Casimir bounds for Cu₄Ni₂ as an offset stack of two triangles

Sites 1, 6 are Ni²⁺ (s = 1); sites 2, 3, 4, 5 are Cu²⁺ (s = 1/2). H = Σ J Sᵢ·Sⱼ over 9 bonds (model values, cm⁻¹):
J = 60 on 2–3, 4–5
J = 20 on 1–2, 1–3, 2–4, 3–5, 4–6, 5–6
J = 10 on 3–4
Bound E₀, the lowest of its 144 energies, by splitting H into solvable pieces.

Bounds are rounded outwards (lower ones down, upper ones up). Gaps, the slack and its shares come from the printed numbers.

If H is a sum of pieces, E₀ is at least the sum of their lowest eigenvalues. S(A) sums the spins on the sites A, so S(A)² = Σ s(s+1) + 2Σ Sᵢ·Sⱼ. Two such spins of sizes a and b, coupled to c (written a ⊗ b → c), have S(A)·S(B) = [c(c+1) − a(a+1) − b(b+1)]/2. Images are under (1 6)(2 5)(3 4).

Minimizing each bond, E₀ ≥ −4×20×(1/2)×(1 + 1) − 2×60×(1/2)×(1/2 + 1) − 2×20×(1/2)×(1/2 + 1) − 10×(1/2)×(1/2 + 1) = −207.5. That would need S₃·S(1,2,4,5) = −1 − 3×0.75 = −3.25, below its minimum −1.75.

A star is a site with some of its neighbours. A linear program shares the couplings among stars:
  5 S₃·S(1,2,4,5) ≥ −5×(1/2)×(5/2 + 1) = −8.75; likewise S₄·S(2,3,5,6)
  15 S₃·S(1,2,5) ≥ −15×(1/2)×(2 + 1) = −22.5; likewise S₄·S(2,5,6)
  20 S₂·S(1,3) ≥ −20×(1/2)×(3/2 + 1) = −25; likewise S₅·S(4,6)
  20 S₂·S₃ ≥ −20×(1/2)×(1/2 + 1) = −15; likewise S₄·S₅
Pairs in several pieces get their full J: 15 + 5 = 20 on 1–3, 2–4; 2×20 + 15 + 5 = 60 on 2–3; 2×5 = 10 on 3–4 (and pairs equivalent by symmetry). So E₀ ≥ −2×8.75 − 2×22.5 − 2×25 − 2×15 = −142.5. No weights do better: ⟨Sᵢ·Sⱼ⟩ = −0.5 on 1–2, 1–3, 4–6, 5–6; −0.75 on 2–3, 4–5; −0.25 on 2–4, 3–4, 3–5 obeys all such inequalities at this energy. But it makes S(2,3,4)² = 2.25 + 2×(−0.75 − 2×0.25) = −0.25, below its minimum 0.75.

Adding triangles:
  10 S(1,2,3)² ≥ 0; likewise S(4,5,6)²
  15 S₂·S(3,4) ≥ −15×(1/2)×(1 + 1) = −15; likewise S₅·S(3,4)
  2.5 S(2,3,4)² ≥ 2.5×(1/2)×(3/2) = 1.875; likewise S(3,4,5)²
  20 S₂·S₃ ≥ −20×(1/2)×(1/2 + 1) = −15; likewise S₄·S₅
Pairs in several pieces get their full J: 2×20 + 15 + 5 = 60 on 2–3; 15 + 5 = 20 on 2–4; 2×5 = 10 on 3–4 (and pairs equivalent by symmetry). Subtract the squares' s(s+1) terms, 20×2 + 55×0.75 = 81.25. So E₀ ≥ −2×15 + 2×1.875 − 2×15 − 81.25 = −137.5. Bicliques such as S(1,4)·S(2,3) gain nothing.

S(A)², S(B)² and S(A)·S(B) commute, so mixed pieces are solvable too, bonded or not:
  20 S(1,4)·S(2,3) + 25 S(2,3)² is least at 3/2 ⊗ 1 → 1/2: 20×(−2.5) + 25×2 = 0 [2 images]
  10 S₂·S₃ ≥ −10×(1/2)×(1/2 + 1) = −7.5; likewise S₄·S₅
  −30 S₃·S₄ ≥ −30×(1/2)×(1/2) = −7.5
Pairs in several pieces get their full J: 50 + 10 = 60 on 2–3; 2×20 − 30 = 10 on 3–4 (and pairs equivalent by symmetry). Subtract the squares' s(s+1) terms, 100×0.75 = 75. So E₀ ≥ −2×7.5 − 7.5 − 75 = −97.5.

Any state's mean energy bounds E₀ from above. A collinear state with 3, 4 down frustrates 1–2, 3–4, 5–6 and gives −2×15 − 2×10 − 2×5 + 2.5 + 2×10 = −37.5. In a coupled state Sᵢ acts as gᵢS(A) (projection theorem), with g = 1 at first. Joining A to B adds the energy K times the product S(A)·S(B), where K = Σ J gᵢgⱼ over the bonds between them:
  S₄ with S₅, 1/2 ⊗ 1/2 → 0: product (0 − 0.75 − 0.75)/2 = −0.75, K = 60, energy −45.
  S₁ with S₆, 1 ⊗ 1 → 0: product (0 − 2 − 2)/2 = −2, K = 0, energy 0.
  S₂ with S₃, 1/2 ⊗ 1/2 → 0: product (0 − 0.75 − 0.75)/2 = −0.75, K = 60, energy −45.
So E₀ ≤ −2×45 = −90, with S = 0.

method | certified E₀ | relative gap to −92.381
9 bonds | ≥ −207.500 | 125%
+ 32 stars | ≥ −142.500 | 54%
+ 4 triangles | ≥ −137.500 | 49%
+ 3 bicliques | ≥ −137.500 | 49%
5 pieces as above | ≥ −97.500 | 5.5%
SDP, ⟨O†O⟩ ≥ 0 for O linear in the spins (9 moments, <0.1 s) | ≥ −127.430 | 38%
SDP, O quadratic (47 moments, <0.1 s) | ≥ −92.431 | 0.054%
collinear | ≤ −37.500 | 59%
coupled | ≤ −90.000 | 2.6%
diagonalization (blocks ≤ 13, <0.1 s) | −92.382 to −92.381 | 0

Uncertified ⟨Sᵢ·Sⱼ⟩, averaged over images, in the ground state (coupled state in brackets): −0.019 (0.000) on 1–2, −0.036 (0.000) on 1–3, −0.706 (−0.750) on 2–3, −0.170 (0.000) on 2–4, 0.132 (0.000) on 3–4. The last split's slack, −92.381 + 97.5 = 5.119, divides among its pieces by how far their means in that state (from unrounded correlations) exceed their minima:
piece | mean | minimum | share with images
−30 S₃·S₄ | −3.97 | −7.5 | 69%
10 S₂·S₃ | −7.06 | −7.5 | 17%
20 S(1,4)·S(2,3) + 25 S(2,3)² | 0.35 | 0 | 14%

Diagonalization finds S = 0 for the ground state. It puts other total spins, led by 1, above −92.147, so at least 0.234 cm⁻¹ higher.